Certifying the spin gap of a seven-site cluster with 14 bonds in the Hubbard model

The seven sites have one orbital each, and the 14 bonds are 1–2, 3–4–5–6–7, 1–3, 1–4, 1–5, 1–6, 1–7, 3–6, 3–7, 4–7 and 5–7. The Hamiltonian is H = −t Σ hᵢⱼ + Σ εᵢnᵢ + U Σ nᵢ↑nᵢ↓, where hᵢⱼ = Σσ (c†ᵢσ cⱼσ + h.c.) hops along a bond. Here t = 1 and U = 3, so energies are in units of t. The site energy εᵢ is 2 on sites 3, 4, 5 and 6, and 0 elsewhere.

For seven electrons in this finite lattice model, E(S) is the lowest energy with total spin S. Which spin lies lowest, and by how much?

Bounds are rounded outwards (lower ones down, upper ones up, after a tiny safety margin that can shift even round values). Gaps and percentages come from the rounded numbers.

The one-electron levels are −3.461, −0.349, 1.339, 2 (twice), 2.471 and 4, so seven free electrons leave an open shell, with one in the two orbitals at 2.

S | multiplets | free electrons | E(S) ≤ (numerical eigenvector)
1/2 | 784 | −2.94 | 1.928
3/2 | 392 | −2.28 | 1.986
5/2 | 48 | 0.54 | 3.101
7/2 | 1 | 8.00 | 8.001

The trial states suggest Δ = E(3/2) − E(1/2) ≈ 0.058, but a positive lower bound on Δ needs a lower bound on E(3/2) above 1.928. We minimize ⟨H⟩ over moments for which ⟨A†B⟩ is a positive semidefinite matrix, and verify the dual solution in interval arithmetic. The sector enters as ⟨A†Z⟩ = 0 for Z = Σnᵢ − 7 and the total Sᶻ − S and S⁺, which annihilate a multiplet's top state. Moments are averaged over the eight permutations of the sites that preserve H. Rung 0 draws A and B from 1, cᵢσ, nᵢ, nᵢ↑nᵢ↓, cᵢ↑cᵢ↓ and the spins Sᵢ, and each later rung adds a family, all together with adjoints, spin-rotated images and i ↔ j.

rung | added | moments | seconds | E(1/2) ≥ | E(3/2) ≥ | Δ ≥ | Δ ≤
0 | – | 110 and 110 | 0.08 | −1.212 | −0.135 | −2.063 | 3.198
1 | nᵢ↓cᵢ↑ on the 7 sites | 154 and 154 | 0.09 | 1.064 | 1.601 | −0.327 | 0.922
2 | Sᶻᵢcⱼ↑ + S⁻ᵢcⱼ↓ on the 14 bonds | 396 and 396 | 0.6 | 1.649 | 1.897 | −0.031 | 0.337
3 | Sᶻᵢcₖ↑ + S⁻ᵢcₖ↓ on the 7 pairs i, k two bonds apart | 602 and 602 | 1.2 | 1.809 | 1.932 | 0.004 | 0.177
4 | c†ᵢσ cⱼσ′ and cᵢσ cⱼσ′ on the 14 bonds | 764 and 764 | 2.2 | 1.818 | 1.956 | 0.028 | 0.168
5 | c†ⱼ↓cᵢ↑cᵢ↓ on the 14 bonds | 1072 and 1072 | 3.6 | 1.863 | 1.973 | 0.045 | 0.123
6 | nᵢcⱼ↑ on the 14 bonds | 1468 and 1468 | 9.3 | 1.880 | 1.979 | 0.051 | 0.106

Rung 3 is the first to prove Δ > 0, and the last bracket is 95% as wide as the expected gap. For the other spins, rung 1 without the condition on S⁺ gives E(S) ≥ 3.059 for all S ≥ 5/2. So the ground state is a doublet, and these bounds put every other spin at least 0.051 higher. Here the sectors are small enough for verified Cholesky factorizations of H − E. With the numerical eigenvectors they give 1.9271 ≤ E(1/2) ≤ 1.9272 and 1.9858 ≤ E(3/2) ≤ 1.9859, so 0.0586 ≤ Δ ≤ 0.0588. The differences of each rung's two lower bounds, 0.537, 0.248, 0.123, 0.138, 0.110 and 0.099 from rung 1 on, are only estimates. At rung 6, a rotation-invariant mixture with only ⟨S²⟩ ≥ 15/4 has 661 moments and gives E(3/2) ≥ 1.945, a loss of 0.034. Keeping Sᶻ = 3/2 but dropping the condition on S⁺ gives 1.979, with no loss at these digits.

Some uncertified moments at rung 6, beside the symmetry-averaged trial states', are:

moment | S = 1/2, optimum | S = 1/2, trial | S = 3/2, optimum | S = 3/2, trial
⟨Sᶻ₁⟩ | 0.021 | 0.032 | 0.032 | 0.030
⟨Sᶻ₂⟩ | 0.027 | 0.043 | 0.015 | 0.010
⟨Sᶻ₃⟩ | 0.052 | 0.014 | 0.275 | 0.277
⟨Sᶻ₇⟩ | 0.245 | 0.370 | 0.351 | 0.353
⟨h₁₂⟩ | 1.361 | 1.379 | 1.373 | 1.385
⟨h₁₃⟩ | 0.563 | 0.570 | 0.567 | 0.567
⟨h₁₇⟩ | 0.090 | 0.077 | 0.130 | 0.138
⟨h₃₄⟩ | 0.600 | 0.610 | 0.629 | 0.630
⟨h₃₇⟩ | 0.477 | 0.454 | 0.436 | 0.432
electrons per orbital at −0.349 | 1.836 | 1.848 | 1.847 | 1.854
electrons per orbital at 1.339 | 0.826 | 0.861 | 0.850 | 0.843
electrons per orbital at 2.000 | 1.030 | 1.000 | 1.001 | 1.000
electrons per orbital at 2.471 | 0.271 | 0.276 | 0.313 | 0.314
electrons per orbital at 4.000 | 0.059 | 0.066 | 0.029 | 0.029

For other values of U the first rungs give these lower bounds on Δ.

U | E(1/2) ≤ | E(3/2) ≤ | difference | rung 1 | rung 2 | rung 3 | rung 4 | rung 5 | rung 6
−8 | −25.205 | −16.983 | 8.222 | 7.965 | 8.059 | 8.127 | 8.191 | 8.210 | 8.215
−2 | −7.927 | −5.698 | 2.229 | 2.161 | 2.196 | 2.210 | 2.224 | 2.228 | 2.228
1 | −0.704 | −0.702 | 0.002 | −0.030 | −0.010 | −0.005 | −0.001 | 0.001 | 0.001
2 | 0.722 | 0.741 | 0.019 | −0.135 | −0.026 | −0.009 | 0.005 | 0.014 | 0.016
4 | 2.869 | 3.006 | 0.137 | −0.548 | −0.022 | 0.047 | 0.077 | 0.107 | 0.119
8 | 4.996 | 5.347 | 0.351 | −0.887 | 0.038 | 0.204 | 0.224 | 0.262 | 0.278
16 | 6.423 | 6.646 | 0.223 | −0.746 | 0.094 | 0.188 | 0.193 | 0.200 | 0.204